How much frustration a ferromagnet on the frustrated bilayer dice lattice survives, J = (J₁, −0.25, −1, −1)

Spins 1/2 sit on the infinite frustrated bilayer dice lattice. Its 2D cell has six sites (A1, A2, B1 to B4), and B1(−1,0) is B1 shifted by (−1,0) cells. Each cell's 27 bonds form four symmetry classes:
class 1, J₁ > 0: A1–B1, A1–B1(−1,0), A1–B1(−1,1), A1–B2, A1–B2(−1,0), A1–B2(0,−1), A2–B3, A2–B3(−1,0), A2–B3(0,−1), A2–B4, A2–B4(−1,0), A2–B4(−1,1) (in a layer, making separate nets)
class 2, J₂ = −0.25: B1–B4, B2–B3 (rungs, making dimers)
class 3, J₃ = −1: A1–A2 (rungs, making dimers)
class 4, J₄ = −1: A1–B3, A1–B3(−1,0), A1–B3(0,−1), A1–B4, A1–B4(−1,0), A1–B4(−1,1), A2–B1, A2–B1(−1,0), A2–B1(−1,1), A2–B2, A2–B2(−1,0), A2–B2(0,−1) (diagonals between the layers, making separate nets)
H = Σ J Sᵢ·Sⱼ counts each bond once, with ħ = 1. Bound J₁*, the largest J₁ at which the fully polarized state is a ground state.

Bounds, including the single magnon's threshold, are rounded outwards (lower ones down, upper ones up). Gaps come from the printed bounds, but the figure after “at least” is the exact difference, rounded down.

Let p₁, p₂, p₃, p₄ average the singlet projector Π = 1/4 − S·S by class. A cell's energy exceeds the polarized state's by −12J₁p₁ + 0.5 p₂ + p₃ + 12p₄. Three spins obey aΠ₁₂ + bΠ₂₃ ≥ Π₁₃/(1/a + 1/b) for a, b > 0, like conductances in series. The path A1–A2–B1 spans a class-1 bond. Sharing each ferromagnetic coupling among that path's symmetry copies gives 1/12 to its one class-3 bond and 1 to its one class-4 bond. So J₁* ≥ 1/(12 + 1) = 1/13.

To test a magnon, tilt the spins by small angles proportional to u = 0, 1, 1, 1, 0, 0 on A1, A2, B1, B2, B3, B4 in every cell. A bond's Π is then proportional to (Δu)², and by class Σ(Δu)² is 12 × 1² = 12, 2 × 1² = 2, 1 and 0. So J₁* ≤ (0.25 × 2 + 1)/12 = 1/8 = 0.125.

Each of these optimized states lies below the polarized one for J₁ over its entry, by interval arithmetic.
state | J₁* ≤
one magnon, with Bloch phases (0°, 0°) per cell | 0.124
six unentangled spins, repeated by (1,0) (0,1), with p₁ = 0.50 | 0.126
one 16-site and one 2-site cluster, repeated by (1,1) (1,−2), with p₁ = 0.50 | 0.118
one 16-site and one 8-site cluster joined by six 4-site gates, repeated by (2,0) (0,2), with p₁ = 0.50 | 0.118
A search for compact bound states of two, three or four magnons found none that beats one magnon.

Spread the coefficients of −12J₁p₁ + 0.5 p₂ + p₃ + 12p₄ over a cluster to make an operator W, perhaps with added terms whose weights cancel over equivalent places. If W ≥ 0, then summing its symmetry copies shows that no state lies below the polarized one, so J₁* ≥ J₁. Here are six of 48 clusters tried with tuned weights, each the best trade-off of bound and simplicity in its size range, except one, picked as a weaker contrast:
I, a triangle with three of its 15 neighbours: A1, A2, B3, B2, B3(−1,0), B3(0,−1)
II, a square with four of its 24 neighbours: A1, B1, A1(1,0), B3, B2, A2(0,1), A2, A2(1,0)
III, a class-2 bond with its six neighbours: B1, B4, A1, A2, A1(1,0), A2(1,0), A1(1,−1), A2(1,−1)
IV, B1 with its seven neighbours and three further sites: B1, B4, A1, A1(1,0), A1(1,−1), A2, A2(1,0), A2(1,−1), B2, B2(0,−1), B2(1,−1)
V, B1 with six of its seven neighbours and six further sites: B1, A1, A1(1,0), A1(1,−1), A2, A2(1,0), A2(1,−1), B2, B2(0,−1), B2(1,−1), B3, B3(0,−1), B3(1,−1)
VI, a class-3 bond with its twelve neighbours: A1, A2, B1, B2, B3, B4, B1(−1,0), B2(−1,0), B2(0,−1), B3(−1,0), B3(0,−1), B4(−1,0), B1(−1,1), B4(−1,1)
The table has the best J₁ at which a search by Newton's method certified each, to 0.001, with the number of free weights in brackets.
cluster | sites | equal weights | tuned weights | added pair terms | added four-site terms | gap relative to 0.118 | seconds
I | 6 | 0.114 | 0.115 (4) | 0.115 (5) | 0.115 (10) | 2.5% | 0.2
II | 8 | 0.114 | 0.115 (6) | 0.115 (9) | 0.115 (48) | 2.5% | 0.4
III | 8 | 0.115 | none free | none free | none free | 2.5% | 0.2
IV | 11 | 0.114 | 0.116 (4) | 0.116 (5) | 0.116 (31) | 1.7% | 2
V | 13 | 0.115 | 0.116 (4) | 0.116 (8) | not run | 1.7% | 2
VI | 14 | 0.116 | none free | none free | not run | 1.7% | 1

At J₁ = 0.11, number the sites of I from 1 to 6 and share out these weights evenly:
Π, class 1, total −1.32: −0.52 over 1–4; −0.6 over 2–3; −0.2 over 2–5, 2–6
Π, class 2, total 0.5: 0.5 over 3–4
Π, class 3, total 1: 1 over 1–2
Π, class 4, total 12: 5.4 over 1–3; 1.2 over 1–5, 1–6; 5.4 over 2–4
Interval Cholesky factorization proves W ≥ 0.039 outside the polarized multiplet, where it vanishes, so J₁* ≥ 0.11. The table's 0.115 comes from a separate certificate at that J₁, with the weights tuned to seven decimals.

The best lower bound is the table's entry for IV with tuned weights, whose certificate isn't printed. So 0.116 ≤ J₁* ≤ 0.118. The two sides are only 0.002 apart. The softest single magnon found would put the threshold at 0.124, which the state of one 16-site and one 2-site cluster proves too high by at least 0.005.